# Turning a rounded numerical certificate into a proof: 3 electrons in 3 orbitals of the cyclohexadienyl radical

The cyclohexadienyl radical (C₆H₇, SMILES C1=C[CH]C=CC1, with its heavy atoms numbered from the left). Bond lengths in Å: C5–H11 1.08. We keep 3 electrons in 3 localized ROHF/6-31G orbitals of the doublet, and freeze the other 40. Filled in the mean field: 1 = σ(C5–H11). Half filled: 2 = p(C1) − p(C3) + p(C5). Empty: 3 = σ*(C5–H11).

H = Σ h_pq E_pq + ½ Σ (pq|rs) (E_pq E_rs − δ_qr E_ps), where E_pq = a†_p↑ a_q↑ + a†_p↓ a_q↓. It is defined by these rounded integrals, in millihartree, with h_pq = h_qp and (pq|rs) = (qp|rs) = (rs|pq). Any others are zero.
h11 = −1599, h22 = −704, h33 = −688, h13 = −41
(11|11) = 692, (11|22) = 232, (11|33) = 647, (22|22) = 338, (22|33) = 233, (33|33) = 654
(12|12) = 9, (13|13) = 160, (23|23) = 5
(11|13) = 5, (22|13) = 39, (33|13) = −5
(12|23) = 6

Proved bounds are rounded outwards, and the gaps between them come from the printed numbers. Means, estimates and other approximate numbers below are rounded one at a time, so a list of them can miss its exact total in the last digit, and one that shows as zero may just be small.

Let E be the lowest energy of 3 electrons with total spin 1/2. A numerical solver can find a sum of squares that nearly equals H − L, but its output is inexact, so it proves nothing as it stands. The aim is to repair it while giving up as little of L as possible. We keep very few digits here, so that the cost of each step shows.

## A trial state

H is small enough to diagonalize numerically, so we use the ground state and its energy to choose a short trial state, allowing up to nine configurations and 30 determinants in all. For an upper bound, mix these configurations, where |2↑0⟩ means a†_1↑ a†_1↓ a†_2↑ acting on the vacuum, and so on:
φ1 = |2↑0⟩
φ2 = |0↑2⟩
The determinant |2↑0⟩ has the energy −2·1599 − 704 + 692 + 2·232 − 9 = −2755. By the Slater–Condon rules, the lower triangle of ⟨φi|H + 2755|φj⟩ is
φ1: 0
φ2: 160, 1790
Take ψ = 100 φ1 − 9 φ2. Then ⟨ψ|H + 2755|ψ⟩ = −143010 and ⟨ψ|ψ⟩ = 10081, so E ≤ −2755 − 143010/10081 ≤ −2769.1.

## The solver's answer

Let e_pqrs = E_pq E_rs − δ_qr E_ps, n_p = E_pp and T_pq = E_pq + E_qp, with numbers in place of subscripts, as in e1123, let N count the electrons, and let S² be the square of their total spin. P_pp = a_p↓ a_p↑ and P_pq = a_q↓ a_p↑ + a_p↓ a_q↑ remove singlet pairs. R_pq = (√2 a_q↑ a_p↑, a_q↓ a_p↑ + a_q↑ a_p↓, √2 a_q↓ a_p↓) removes a triplet pair. S_pq = ½ a_p† σ a_q, with σ the Pauli matrices, is a spin vector. Products of vectors are summed over their components. We give the solver a small penalty, refined over three runs, that favours using fewer operators. The solver says that H − L ≈ Σ G_XY X†Y + Z, with L = −2769.3, where
Z = (N − 3)(−731 + 304 n1 + 43 n2 + 296 n3 + 24 T13) − 5(S² − 0.75)
vanishes on the states in question. G should be positive semidefinite, which would make the first part a sum of squares. It has these blocks, shown by their lower triangles.

Block 1:
P11: 0
P22: 0, 4
P33: 0, 4, 5
P13: −2, −15, −26, 245

Block 2:
R13: 67

Block 3:
P11†: 18
P22†: 9, 5
P33†: 2, 1, 0
P13†: 15, 21, 1, 274

Block 4:
n1: 30
E13: −6, 1
n2: −59, 11, 118
E31: 0, 0, 1, 0
n3: 27, −5, −54, 0, 25

Block 5:
E12: 4

Block 6:
S11: 1
S13: 39, 1183
S22: 0, −13, 0
S31: −3, −105, 1, 9
S33: 0, −2, 0, 0, 0

## What is wrong with it

First, the identity isn't exact. To find the error ε = H − L − Z − Σ G X†Y, put everything in normal order, using
P_pr†P_qs = e_pqrs + e_psrq, halved for each P with two equal indices
R_pr†R_qs = e_pqrs − e_psrq
E_qp†E_rs = e_pqrs + δ_qr E_ps
S_qp†S_rs = ¾ δ_qr E_ps − ¼ e_pqrs − ½ e_psrq
The adjoints of P and R give the same two-electron terms, along with one-electron terms and constants from their commutators. An operator and its adjoint have the same mean in a real state, so we count them together. For example, here are a few coefficients in H, less those in Z and in each block that has them:
e1113: 10 − 48 + 4 − 30 + 12 + 54 = 2
e1133: 647 − 602.5 − 245 − 67 − 274 − 54 + 596 = 0.5
e1313: 160 − 2 − 157.5 = 0.5
e1333: −10 − 48 + 52 − 2 + 10 − 3 = −1
e2222: 169 − 46.75 − 2 − 2.5 − 118 = −0.25
Altogether,
ε = 1.55 − 1.75 E11 − 0.5 E13 − 0.25 E22 − 0.5 E33 + 2 e1113 + 0.5 e1122 + 0.5 e1133 + 0.5 e1313 − e1333 − 0.25 e2222 − 0.5 e2233 − 0.25 e3333

Second, an optimal G has eigenvalues at zero, and rounding pushes some of them below it. The blocks' lowest eigenvalues, rounded down and checked exactly, are −0.06, 67, −0.25, −0.49, 4 and −1.

## The crudest repair

The mean of each E is at most 2 in size, and that of each e at most 4. Adding up the sizes of the coefficients gives ε ≥ 1.55 − 2·3 − 4·5.5 = −26.45. A block whose lowest eigenvalue is −η is at least −η Σ X†X, and each X†X is at most its largest eigenvalue:
block 1: Σ X†X ≤ 1 + 1 + 1 + 2 = 5
block 3: Σ X†X ≤ 1 + 1 + 1 + 2 = 5
block 4: Σ X†X ≤ 4 + 2 + 4 + 2 + 4 = 16
block 6: Σ X†X ≤ 0.75 + 1.5 + 0.75 + 1.5 + 0.75 = 5.25
So E ≥ −2769.3 − 26.45 − 5·0.06 − 5·0.25 − 16·0.49 − 5.25·1 = −2810.39.

## Using the number of pairs

That allows every term of ε to be as bad as the limits of 2 and 4 permit, all at once, although its mean in ψ is only about −1.3. A better way is to treat ε like a Hamiltonian. For a fixed number of particles it is a constant plus a sum over pairs, with its one-particle part shared among each particle's partners. So it is at least that constant, plus the number of singlet pairs times the lowest singlet eigenvalue of that two-particle matrix, and the same for triplets. Here the electrons form 1.5 singlet and 1.5 triplet pairs, and the 3 holes 1.5 and 1.5. With the eigenvalues rounded down,
by electrons, ε ≥ 1.55 − 1.5·2.98 − 1.5·0.92 = −4.3
by holes, ε ≥ −2.45 − 1.5·1.48 + 1.5·0.33 = −4.175

The same method applies to the sum of the terms −η Σ X†X, whose mean in ψ is about −6.0. By electrons, it is at least −1.25 − 1.5·2.08 − 1.5·1.49 = −6.605. By holes, it is at least −6.18 − 1.5·0.5 + 1.5·0.19 = −6.645. So E ≥ −2769.3 − 4.175 − 6.605 = −2780.08.

## Letting the pair blocks absorb the errors

An error only matters in the directions where G is nearly zero. Elsewhere G can absorb it for nothing. The blocks of P and R are themselves a two-particle matrix for electrons, and those of their adjoints are one for holes. So add ε, and the terms −η Σ X†X of all the other blocks, to one of these before taking its lowest eigenvalues.
With blocks 1 and 2, by electrons, the sum is at least 0.3 − 1.5·3.56 − 1.5·2.4 = −8.64.
With block 3, by holes, the sum is at least −8.63 + 1.5·0.16 + 1.5·0.52 = −7.61.
So E ≥ −2769.3 − 7.61 = −2776.91.
We try the remaining repairs only by holes.

## Raising only the cheap diagonal entries

Adding η to every diagonal entry of a block costs η times the mean of Σ X†X. It may be cheaper to raise only the entries that its negative directions need, and among those to prefer an X†X with a small mean in ψ.
In block 1 the means are about 0.99, 0.00, 0.01 and 0.00. Adding 0.1 for P11 makes it positive.
In block 4 the means are about 3.97, 0.02, 1.00, 1.98 and 0.03. Adding 1.9 for E13, 0.1 for n2, 0.8 for E31 and 1.2 for n3 makes it positive.
In block 6 the means are about 0.00, 0.01, 0.75, 1.49 and 0.00. Adding 3 for S11, 0.6 for S22, 0.7 for S31 and 0.8 for S33 makes it positive.
With these in place of the terms in η, the sum by holes is at least −7.75 − 1.5·1.36 − 1.5·1.36 = −11.83. So E ≥ −2769.3 − 11.83 = −2781.13.

## Writing out the squares instead

Another way to make a block positive is to write it as explicit squares. Complete the square on its largest diagonal entry, round the coefficients, and repeat until only rounding errors are left. Squares are positive however they are rounded, and what is left of the block joins ε.
block 1: 245|P13 − 0.01 P11 − 0.06 P22 − 0.11 P33|² + 3.12|P22 − 0.05 P11 + 0.76 P33|²
block 4: 118|n2 − 0.5 n1 + 0.09 E13 + 0.01 E31 − 0.46 n3|²
block 6: 1183|S13 + 0.03 S11 − 0.01 S22 − 0.09 S31|²
With no terms in η, the sum by holes is then at least 0.993888 − 1.5·1.64 − 1.5·2.14 = −4.676112. So E ≥ −2769.3 − 4.676112 = −2773.976112.

## What each repair costs

| repair | loss from L, in millihartree |
| --- | --- |
| adding up the sizes | 41.1 |
| counting pairs | 10.8 |
| absorbing the errors | 7.61 |
| raising only the cheap entries | 11.8 |
| writing out the squares | 4.68 |

## Result

So, rounding outwards, −2774.0 ≤ E ≤ −2769.1 is proved for this Hamiltonian. The window is 4.9 millihartree wide. Diagonalizing in floating point gives E ≈ −2769.3, which isn't part of the proof.

# The same method for 3 electrons in 3 orbitals of the cyclohexadienyl radical with its C5–H11 bond stretched to 1.50 Å

The cyclohexadienyl radical (C₆H₇, SMILES C1=C[CH]C=CC1, with its heavy atoms numbered from the left), with its C5–H11 bond stretched from 1.08 to 1.50 Å. We keep 3 electrons in 3 localized ROHF/6-31G orbitals of the doublet, and freeze the other 40. Filled in the mean field: 1 = σ(C5–H11). Half filled: 2 = p(C1) − p(C3) + p(C5). Empty: 3 = σ*(C5–H11).

H = Σ h_pq E_pq + ½ Σ (pq|rs) (E_pq E_rs − δ_qr E_ps), where E_pq = a†_p↑ a_q↑ + a†_p↓ a_q↓. It is defined by these rounded integrals, in millihartree, with h_pq = h_qp and (pq|rs) = (qp|rs) = (rs|pq). Any others are zero.
h11 = −1294, h22 = −673, h33 = −824, h13 = −47
(11|11) = 563, (11|22) = 213, (11|33) = 554, (22|22) = 339, (22|33) = 222, (33|33) = 586
(12|12) = 7, (13|13) = 163, (23|23) = 5
(11|13) = 4, (22|13) = 46, (33|13) = 7
(12|23) = 5

Let E be the lowest energy of 3 electrons with total spin 1/2.

## A trial state

H is small enough to diagonalize numerically, so we use the ground state and its energy to choose a short trial state, allowing up to nine configurations and 30 determinants in all. For an upper bound, mix these configurations, where |2↑0⟩ means a†_1↑ a†_1↓ a†_2↑ acting on the vacuum, and so on:
φ1 = |2↑0⟩
φ2 = |0↑2⟩
The determinant |2↑0⟩ has the energy −2·1294 − 673 + 563 + 2·213 − 7 = −2279. By the Slater–Condon rules, the lower triangle of ⟨φi|H + 2279|φj⟩ is
φ1: 0
φ2: 163, 983
Take ψ = 50 φ1 − 8 φ2. Then ⟨ψ|H + 2279|ψ⟩ = −67488 and ⟨ψ|ψ⟩ = 2564, so E ≤ −2279 − 67488/2564 ≤ −2305.3.

## The solver's answer

The solver says that H − L ≈ Σ G_XY X†Y + Z, with L = −2305.5, where
Z = (N − 3)(−651 + 254 n1 + 59 n2 + 261 n3 + 27 T13) − 5(S² − 0.75)
vanishes on the states in question. G should be positive semidefinite, which would make the first part a sum of squares. It has these blocks, shown by their lower triangles.

Block 1:
P11: 0
P22: 1, 3
P33: 1, 4, 6
P13: −5, −20, −31, 155

Block 2:
P11†: 11
P22†: 6, 4
P33†: 2, 1, 0
P13†: 43, 25, 7, 167

Block 3:
n1: 26
E13: −7, 2
n2: −52, 14, 103
E31: −1, 0, 2, 0
n3: 25, −7, −51, −1, 25

Block 4:
S11: 10
S13: 83, 659
S22: −1, −12, 0
S31: −13, −106, 2, 17
S33: −3, −20, 0, 3, 1

## What is wrong with it

First, the identity isn't exact.
For example, here are a few coefficients in H, less those in Z and in each block that has them:
e1111: 281.5 − 257.75 − 5.5 − 26 + 7.5 = −0.25
e1113: 8 − 54 + 10 − 86 + 16 + 105 = −1
e1133: 554 − 517.5 − 155 − 167 − 50 + 336.5 = 1
e1333: 14 − 54 + 62 − 14 + 16 − 25.5 = −1.5
e3333: 293 − 264.75 − 3 − 25 + 0.75 = 1
Altogether,
ε = −0.25 + 0.5 E11 + E13 + 0.75 E22 − 2.25 E33 − 0.25 e1111 − e1113 + e1122 + e1133 + e1221 + e1313 + e1322 − 1.5 e1333 + 0.25 e2222 + 1.5 e2233 + e3333

Second, an optimal G has eigenvalues at zero, and rounding pushes some of them below it. The blocks' lowest eigenvalues, rounded down and checked exactly, are −0.33, −0.47, −0.68 and −0.93.

## The crudest repair

Adding up the sizes of the coefficients gives ε ≥ −0.25 − 2·4.5 − 4·10.5 = −51.25. A block whose lowest eigenvalue is −η is at least −η Σ X†X, and each X†X is at most its largest eigenvalue:
block 1: Σ X†X ≤ 1 + 1 + 1 + 2 = 5
block 2: Σ X†X ≤ 1 + 1 + 1 + 2 = 5
block 3: Σ X†X ≤ 4 + 2 + 4 + 2 + 4 = 16
block 4: Σ X†X ≤ 0.75 + 1.5 + 0.75 + 1.5 + 0.75 = 5.25
So E ≥ −2305.5 − 51.25 − 5·0.33 − 5·0.47 − 16·0.68 − 5.25·0.93 = −2376.5125.

## Using the number of pairs

That allows every term of ε to be as bad as the limits of 2 and 4 permit, all at once, although its mean in ψ is only about 1.7. A better way is to treat ε like a Hamiltonian. Here the electrons form 1.5 singlet and 1.5 triplet pairs, and the 3 holes 1.5 and 1.5. With the eigenvalues rounded down,
by electrons, ε ≥ −0.25 − 1.5·1.22 − 1.5·0.07 = −2.185
by holes, ε ≥ 11.75 − 1.5·4.75 − 1.5·4.31 = −1.84

The same method applies to the sum of the terms −η Σ X†X, whose mean in ψ is about −7.7. By electrons, it is at least −2.35 − 1.5·3.38 − 1.5·1.37 = −9.475. By holes, it is at least −9.81 − 1.5·0.94 + 1.5·1.14 = −9.51. So E ≥ −2305.5 − 1.84 − 9.475 = −2316.815.

## Letting the pair blocks absorb the errors

The blocks of P and R are themselves a two-particle matrix for electrons, and those of their adjoints are one for holes. So add ε, and the terms −η Σ X†X of all the other blocks, to one of these before taking its lowest eigenvalues.
With block 1, by electrons, the sum is at least −2.6 − 1.5·3.64 − 1.5·1.43 = −10.205.
With block 2, by holes, the sum is at least 1.94 − 1.5·4.29 − 1.5·3.16 = −9.235.
So E ≥ −2305.5 − 9.235 = −2314.735.
We try the remaining repairs only by holes.

## Raising only the cheap diagonal entries

In block 1 the means are about 0.98, 0.00, 0.02 and 0.00. Adding 0.3 for P11, 0.6 for P22 and 0.3 for P33 makes it positive.
In block 3 the means are about 3.90, 0.05, 1.00, 1.95 and 0.10. Adding 1.1 for E13, 1.5 for n2, 0.2 for E31 and 1.6 for n3 makes it positive.
In block 4 the means are about 0.00, 0.04, 0.75, 1.46 and 0.00. Adding 2.4 for S11, 0.5 for S22, 0.2 for S31 and 0.8 for S33 makes it positive.
With these in place of the terms in η, the sum by holes is at least −1.85 − 1.5·3.57 − 1.5·3.1 = −11.855. So E ≥ −2305.5 − 11.855 = −2317.355.

## Writing out the squares instead

block 1: 155|P13 − 0.03 P11 − 0.13 P22 − 0.2 P33|²
block 3: 103|n2 − 0.5 n1 + 0.14 E13 + 0.02 E31 − 0.5 n3|²
block 4: 659|S13 + 0.13 S11 − 0.02 S22 − 0.16 S31 − 0.03 S33|²
With no terms in η, the sum by holes is then at least 3.791 − 1.5·4.31 − 1.5·3.47 = −7.879. So E ≥ −2305.5 − 7.879 = −2313.379.

## What each repair costs

| repair | loss from L, in millihartree |
| --- | --- |
| adding up the sizes | 71.0 |
| counting pairs | 11.3 |
| absorbing the errors | 9.23 |
| raising only the cheap entries | 11.9 |
| writing out the squares | 7.88 |

## Result

So, rounding outwards, −2313.4 ≤ E ≤ −2305.3 is proved for this Hamiltonian. The window is 8.1 millihartree wide. Diagonalizing in floating point gives E ≈ −2305.5, which isn't part of the proof.

# The same method for 3 electrons in 3 orbitals of the cyclohexadienyl radical with its C5–H11 bond stretched to 2.55 Å

The cyclohexadienyl radical (C₆H₇, SMILES C1=C[CH]C=CC1, with its heavy atoms numbered from the left), with its C5–H11 bond stretched from 1.08 to 2.55 Å. We keep 3 electrons in 3 localized ROHF/6-31G orbitals of the doublet, and freeze the other 40. Filled in the mean field: 1 = σ(C5–H11). Half filled: 2 = p(C1) − p(C3) + p(C5). Empty: 3 = σ*(C5–H11).

H = Σ h_pq E_pq + ½ Σ (pq|rs) (E_pq E_rs − δ_qr E_ps), where E_pq = a†_p↑ a_q↑ + a†_p↓ a_q↓. It is defined by these rounded integrals, in millihartree, with h_pq = h_qp and (pq|rs) = (qp|rs) = (rs|pq). Any others are zero.
h11 = −914, h22 = −629, h33 = −778, h13 = −34
(11|11) = 412, (11|22) = 179, (11|33) = 419, (22|22) = 341, (22|33) = 213, (33|33) = 474
(12|12) = 4, (13|13) = 169, (23|23) = 5
(11|13) = −23, (22|13) = 59, (33|13) = 35
(12|23) = 4

Let E be the lowest energy of 3 electrons with total spin 1/2.

## A trial state

H is small enough to diagonalize numerically, so we use the ground state and its energy to choose a short trial state, allowing up to nine configurations and 30 determinants in all. For an upper bound, mix these configurations, where |2↑0⟩ means a†_1↑ a†_1↓ a†_2↑ acting on the vacuum, and so on:
φ1 = |2↑0⟩
φ2 = |0↑2⟩
φ3 = |↑↓↑⟩ − |↓↑↑⟩
The determinant |2↑0⟩ has the energy −2·914 − 629 + 412 + 2·179 − 4 = −1691. By the Slater–Condon rules, the lower triangle of ⟨φi|H + 1691|φj⟩ is
φ1: 0
φ2: 169, 401
φ3: 6, −64, 196
Take ψ = 50 φ1 − 19 φ2 − 5 φ3. Then ⟨ψ|H + 1691|ψ⟩ = −186599 and ⟨ψ|ψ⟩ = 2911, so E ≤ −1691 − 186599/2911 ≤ −1755.1.

## The solver's answer

The solver says that H − L ≈ Σ G_XY X†Y + Z, with L = −1755.6, where
Z = (N − 3)(−524 + 169 n1 + 88 n2 + 198 n3 + 26 T13) − 5(S² − 0.75)
vanishes on the states in question. G should be positive semidefinite, which would make the first part a sum of squares. It has these blocks, shown by their lower triangles.

Block 1:
P11: 3
P22: 1, 0
P33: 10, 4, 33
P13: 7, 3, 23, 17

Block 2:
P11†: 23
P22†: 3, 3
P33†: 5, 1, 1
P13†: −39, 1, −7, 76

Block 3:
n1: 21
E13: −16, 98
n2: −40, 22, 78
E31: −6, 37, 9, 14
n3: 19, −6, −38, −2, 19

Block 4:
S11: 1
S13: −11, 141
S22: 1, −13, 1
S31: 4, −53, 5, 20

## What is wrong with it

First, the identity isn't exact.
For example, here are a few coefficients in H, less those in Z and in each block that has them:
e1113: −46 − 52 − 14 + 78 + 44 − 10.5 = −0.5
e1133: 419 − 369.5 − 17 − 76 − 38 + 80.5 = −1
e1331: 169 − 5 − 17 − 76 − 112 + 40.25 = −0.75
e1333: 70 − 52 − 46 + 14 + 16 = 2
e3333: 237 − 201.75 − 16.5 − 0.5 − 19 = −0.75
Altogether,
ε = 0.85 − 3.5 E13 − E22 − 0.5 e1113 − e1133 + 0.5 e1313 − 0.75 e1331 + 2 e1333 + 0.5 e2233 − 0.75 e3333

Second, an optimal G has eigenvalues at zero, and rounding pushes some of them below it. The blocks' lowest eigenvalues, rounded down and checked exactly, are −0.59, −0.56, −0.55 and −0.25.

## The crudest repair

Adding up the sizes of the coefficients gives ε ≥ 0.85 − 2·4.5 − 4·6 = −32.15. A block whose lowest eigenvalue is −η is at least −η Σ X†X, and each X†X is at most its largest eigenvalue:
block 1: Σ X†X ≤ 1 + 1 + 1 + 2 = 5
block 2: Σ X†X ≤ 1 + 1 + 1 + 2 = 5
block 3: Σ X†X ≤ 4 + 2 + 4 + 2 + 4 = 16
block 4: Σ X†X ≤ 0.75 + 1.5 + 0.75 + 1.5 = 4.5
So E ≥ −1755.6 − 32.15 − 5·0.59 − 5·0.56 − 16·0.55 − 4.5·0.25 = −1803.425.

## Using the number of pairs

That allows every term of ε to be as bad as the limits of 2 and 4 permit, all at once, although its mean in ψ is only about −0.8. A better way is to treat ε like a Hamiltonian. Here the electrons form 1.5 singlet and 1.5 triplet pairs, and the 3 holes 1.5 and 1.5. With the eigenvalues rounded down,
by electrons, ε ≥ 0.85 − 1.5·2.82 − 1.5·1.17 = −5.135
by holes, ε ≥ −3.15 − 1.5·2.14 + 1.5·0.37 = −5.805

The same method applies to the sum of the terms −η Σ X†X, whose mean in ψ is about −5.5. By electrons, it is at least −2.8 − 1.5·3.29 − 1.5·0.27 = −8.14. By holes, it is at least −9.55 − 1.5·1.03 + 1.5·1.97 = −8.14. So E ≥ −1755.6 − 5.135 − 8.14 = −1768.875.

## Letting the pair blocks absorb the errors

The blocks of P and R are themselves a two-particle matrix for electrons, and those of their adjoints are one for holes. So add ε, and the terms −η Σ X†X of all the other blocks, to one of these before taking its lowest eigenvalues.
With block 1, by electrons, the sum is at least −1.95 − 1.5·3.82 − 1.5·1.4 = −9.78.
With block 2, by holes, the sum is at least −12.7 − 1.5·0.34 + 1.5·2.37 = −9.655.
So E ≥ −1755.6 − 9.655 = −1765.255.
We try the remaining repairs only by holes.

## Raising only the cheap diagonal entries

In block 1 the means are about 0.86, 0.00, 0.12 and 0.01. Adding 0.2 for P11 and 1.1 for P22 makes it positive.
In block 3 the means are about 3.45, 0.26, 1.00, 1.73 and 0.51. Adding 0.8 for n2, 0.8 for E31 and 0.7 for n3 makes it positive.
In block 4 the means are about 0.01, 0.19, 0.75 and 1.29. Adding 0.3 for S11, 0.4 for S22 and 0.1 for S31 makes it positive.
With these in place of the terms in η, the sum by holes is at least −10.45 − 1.5·0.79 + 1.5·2.04 = −8.575. So E ≥ −1755.6 − 8.575 = −1764.175.

## Writing out the squares instead

block 1: 33|P33 + 0.3 P11 + 0.12 P22 + 0.7 P13|²
block 3: 98|E13 − 0.16 n1 + 0.22 n2 + 0.38 E31 − 0.06 n3|² + 73.3|n2 − 0.5 n1 + 0.01 E31 − 0.5 n3|²
block 4: 141|S13 − 0.08 S11 − 0.09 S22 − 0.38 S31|²
With no terms in η, the sum by holes is then at least −1.9352 − 1.5·0.38 + 1.5·0.18 = −2.2352. So E ≥ −1755.6 − 2.2352 = −1757.8352.

## What each repair costs

| repair | loss from L, in millihartree |
| --- | --- |
| adding up the sizes | 47.8 |
| counting pairs | 13.3 |
| absorbing the errors | 9.66 |
| raising only the cheap entries | 8.57 |
| writing out the squares | 2.24 |

## Result

So, rounding outwards, −1757.9 ≤ E ≤ −1755.1 is proved for this Hamiltonian. The window is 2.8 millihartree wide. Diagonalizing in floating point gives E ≈ −1755.2, which isn't part of the proof.

# The same method for the out-of-plane π electrons of the molecule N#[C][CaH]

The molecule CHCaN (SMILES N#[C][CaH]). Bond lengths in Å: N–C 1.15. We keep 2 electrons in 3 localized RHF/def2-SVP orbitals, and freeze the other 32. Filled in the mean field: 1 = π(N–C). Empty: 2 = p(Ca), 3 = π*(N–C).

H = Σ h_pq E_pq + ½ Σ (pq|rs) (E_pq E_rs − δ_qr E_ps), where E_pq = a†_p↑ a_q↑ + a†_p↓ a_q↓. It is defined by these rounded integrals, in units of 10 millihartree, with h_pq = h_qp and (pq|rs) = (qp|rs) = (rs|pq). Any others are zero.
h11 = −94, h22 = −22, h33 = −53, h12 = 3, h13 = −4, h23 = 5
(11|11) = 51, (11|22) = 17, (11|33) = 52, (22|22) = 24, (22|33) = 17, (33|33) = 56
(13|13) = 15
(11|12) = −3, (11|13) = 4, (22|12) = 1, (22|13) = −2, (33|12) = −3, (33|13) = 2
(12|13) = −1, (13|23) = −2

Let E be the lowest energy of 2 electrons with total spin 0.

## A trial state

H is small enough to diagonalize numerically, so we use the ground state and its energy to choose a short trial state, allowing up to nine configurations and 30 determinants in all. For an upper bound, mix these configurations, where |0↑↓⟩ means a†_2↑ a†_3↓ acting on the vacuum, and so on:
φ1 = |200⟩
φ2 = |002⟩
φ3 = |0↑↓⟩ − |0↓↑⟩
The determinant |200⟩ has the energy −2·94 + 51 = −137. By the Slater–Condon rules, the lower triangle of ⟨φi|H + 137|φj⟩ is
φ1: 0
φ2: 15, 87
φ3: −2, 10, 158
Take ψ = 50 φ1 − 8 φ2 + φ3. Then ⟨ψ|H + 137|ψ⟩ = −6634 and ⟨ψ|ψ⟩ = 2566, so E ≤ −137 − 6634/2566 ≤ −139.58.

## The solver's answer

The solver says that H − L ≈ Σ G_XY X†Y + Z, with L = −139.6, where
Z = (N − 2)(−55.3 + 25.8 n1 − 9 n2 + 28.2 n3 − 3.1 T12 + 3.1 T13 + 0.1 T23) + 0.3 S²
vanishes on the states in question. G should be positive semidefinite, which would make the first part a sum of squares. It has these blocks, shown by their lower triangles.

Block 1:
P22: 0.5
P33: 0.1, 0
P12: 0.1, 0, 0
P13: −0.5, −0.1, −0.1, 0.4
P23: 0.1, 0, 0, −0.1, 0

Block 2:
R12: 0.3
R13: 1.1, 4
R23: 0.1, 0.4, 0

Block 3:
R12†: 0.1
R13†: −0.6, 4.8

Block 4:
n1: 0
E12: 0, 0.7
E13: 0.1, 0, 28.2
E21: 0, 0, −0.7, 0
n2: 0, 3.7, −4.4, 0.2, 21
E23: 0, 0.4, −1, 0, 2.3, 0.3
E31: 0, 0, 4.8, −0.1, −0.8, −0.2, 0.8
E32: 0, −0.5, −2.8, 0.1, −2.4, −0.2, −0.5, 0.7
n3: 0, −0.1, −0.5, 0, −0.4, 0, −0.1, 0.1, 0

Block 5:
S11: 0.1
S12: −0.1, 0
S13: −1.3, 0.9, 21.3
S21: 0, 0, 0.5, 0
S22: 0, 0, −0.7, 0, 0
S23: 0, 0, −0.1, 0, 0, 0
S31: 0.2, −0.1, −3.6, −0.1, 0.1, 0, 0.6
S32: 0.1, −0.2, −1.3, 0, 0.1, −0.2, 0.2, 2.6
S33: 0, 0, 0.6, 0, 0, 0, −0.1, 0.3, 0.1

## What is wrong with it

First, the identity isn't exact.
For example, here are a few coefficients in H, less those in Z and in each block that has them:
e1123: −0.2 + 0.2 − 2.2 + 1.2 + 0.85 = −0.15
e1133: 52 − 53.85 − 0.4 − 4 − 4.8 + 10.95 = −0.1
e1233: −6 + 6.2 + 0.2 − 0.8 + 0.2 + 0.1 = −0.1
e1322: −4 − 6.2 + 0.2 + 10.4 − 0.5 = −0.1
e1331: 15 + 0.3 − 0.4 + 4 + 4.8 − 29 + 5.475 = 0.175
Altogether,
ε = −0.4 + 0.25 E11 + 0.25 E12 + 0.3 E13 + 0.025 E22 + 0.125 E33 + 0.05 e1112 − 0.05 e1113 − 0.05 e1122 − 0.15 e1123 − 0.1 e1133 + 0.2 e1222 + 0.1 e1223 − 0.1 e1231 − 0.1 e1233 − 0.1 e1322 + 0.05 e1323 + 0.175 e1331 + 0.05 e1332 − 0.05 e1333 − 0.025 e2222 − 0.05 e2223 + 0.05 e2233 − 0.05 e2332 + 0.05 e2333 + 0.1 e3333

Second, an optimal G has eigenvalues at zero, and rounding pushes some of them below it. The blocks' lowest eigenvalues, rounded down and checked exactly, are −0.069, −0.042, 0.024, −0.075 and −0.104.

## The crudest repair

Adding up the sizes of the coefficients gives ε ≥ −0.4 − 2·0.95 − 4·1.65 = −8.9. A block whose lowest eigenvalue is −η is at least −η Σ X†X, and each X†X is at most its largest eigenvalue:
block 1: Σ X†X ≤ 1 + 1 + 2 + 2 + 2 = 8
block 2: Σ X†X ≤ 6 + 6 + 6 = 18
block 4: Σ X†X ≤ 4 + 2 + 2 + 2 + 4 + 2 + 2 + 2 + 4 = 24
block 5: Σ X†X ≤ 0.75 + 1.5 + 1.5 + 1.5 + 0.75 + 1.5 + 1.5 + 1.5 + 0.75 = 11.25
So E ≥ −139.6 − 8.9 − 8·0.069 − 18·0.042 − 24·0.075 − 11.25·0.104 = −152.778.

## Using the number of pairs

That allows every term of ε to be as bad as the limits of 2 and 4 permit, all at once, although its mean in ψ is only about 0.10. A better way is to treat ε like a Hamiltonian. Here the electrons form 1 singlet and 0 triplet pairs, and the 4 holes 3 and 3. With the eigenvalues rounded down,
by electrons, ε ≥ −0.4 − 0.309 = −0.709
by holes, ε ≥ −0.1 − 3·0.138 − 3·0.279 = −1.351

The same method applies to the sum of the terms −η Σ X†X, whose mean in ψ is about −0.91. By electrons, it is at least −1.05. By holes, it is at least −2.208 + 3·0.045 + 3·0.295 = −1.188. So E ≥ −139.6 − 0.709 − 1.05 = −141.359.

## Letting the pair blocks absorb the errors

The blocks of P and R are themselves a two-particle matrix for electrons, and those of their adjoints are one for holes. So add ε, and the terms −η Σ X†X of all the other blocks, to one of these before taking its lowest eigenvalues.
With blocks 1 and 2, by electrons, the sum is at least −0.4 − 1.099 = −1.499.
With block 3, by holes, the sum is at least −2.308 − 3·0.055 + 3·0.298 = −1.579.
So E ≥ −139.6 − 1.499 = −141.099.
We try the remaining repairs only by electrons.

## Raising only the cheap diagonal entries

In block 4 the means are about 3.90, 0.00, 0.05, 1.95, 0.00, 0.05, 1.95, 0.00 and 0.10. Adding 0.02 for n1, 0.05 for E12, 0.07 for E21, 0.04 for E23, 0.07 for E31, 0.23 for E32 and 0.07 for n3 makes it positive.
In block 5 the means are about 0.00, 0.00, 0.04, 1.46, 0.00, 0.04, 1.46, 0.00 and 0.00. Adding 0.17 for S11, 0.24 for S12, 0.03 for S21, 0.21 for S22, 0.1 for S23, 0.04 for S31 and 0.11 for S33 makes it positive.
With these in place of the terms in η, the sum by electrons is at least −0.4 − 1.079 = −1.479. So E ≥ −139.6 − 1.479 = −141.079.

## Writing out the squares instead

block 4: 28.2|E13 − 0.02 E21 − 0.16 n2 − 0.04 E23 + 0.17 E31 − 0.1 E32 − 0.02 n3|² + 20.3|n2 + 0.18 E12 + 0.01 E21 + 0.1 E23 − 0.14 E32 − 0.02 n3|²
block 5: 21.3|S13 − 0.06 S11 + 0.04 S12 + 0.02 S21 − 0.03 S22 − 0.17 S31 − 0.06 S32 + 0.03 S33|² + 2.52|S32 + 0.01 S11 − 0.06 S12 + 0.01 S21 + 0.02 S22 − 0.08 S23 − 0.01 S31 + 0.13 S33|²
With no terms in η, the sum by electrons is then at least −0.4 − 0.397 = −0.797. So E ≥ −139.6 − 0.797 = −140.397.

## What each repair costs

| repair | loss from L, in millihartree |
| --- | --- |
| adding up the sizes | 132 |
| counting pairs | 17.6 |
| absorbing the errors | 15.0 |
| raising only the cheap entries | 14.8 |
| writing out the squares | 7.97 |

## Result

So, rounding outwards, −140.40 ≤ E ≤ −139.58 is proved for this Hamiltonian. The window is 0.82 wide (about 8.2 millihartree). Diagonalizing in floating point gives E ≈ −139.60, which isn't part of the proof.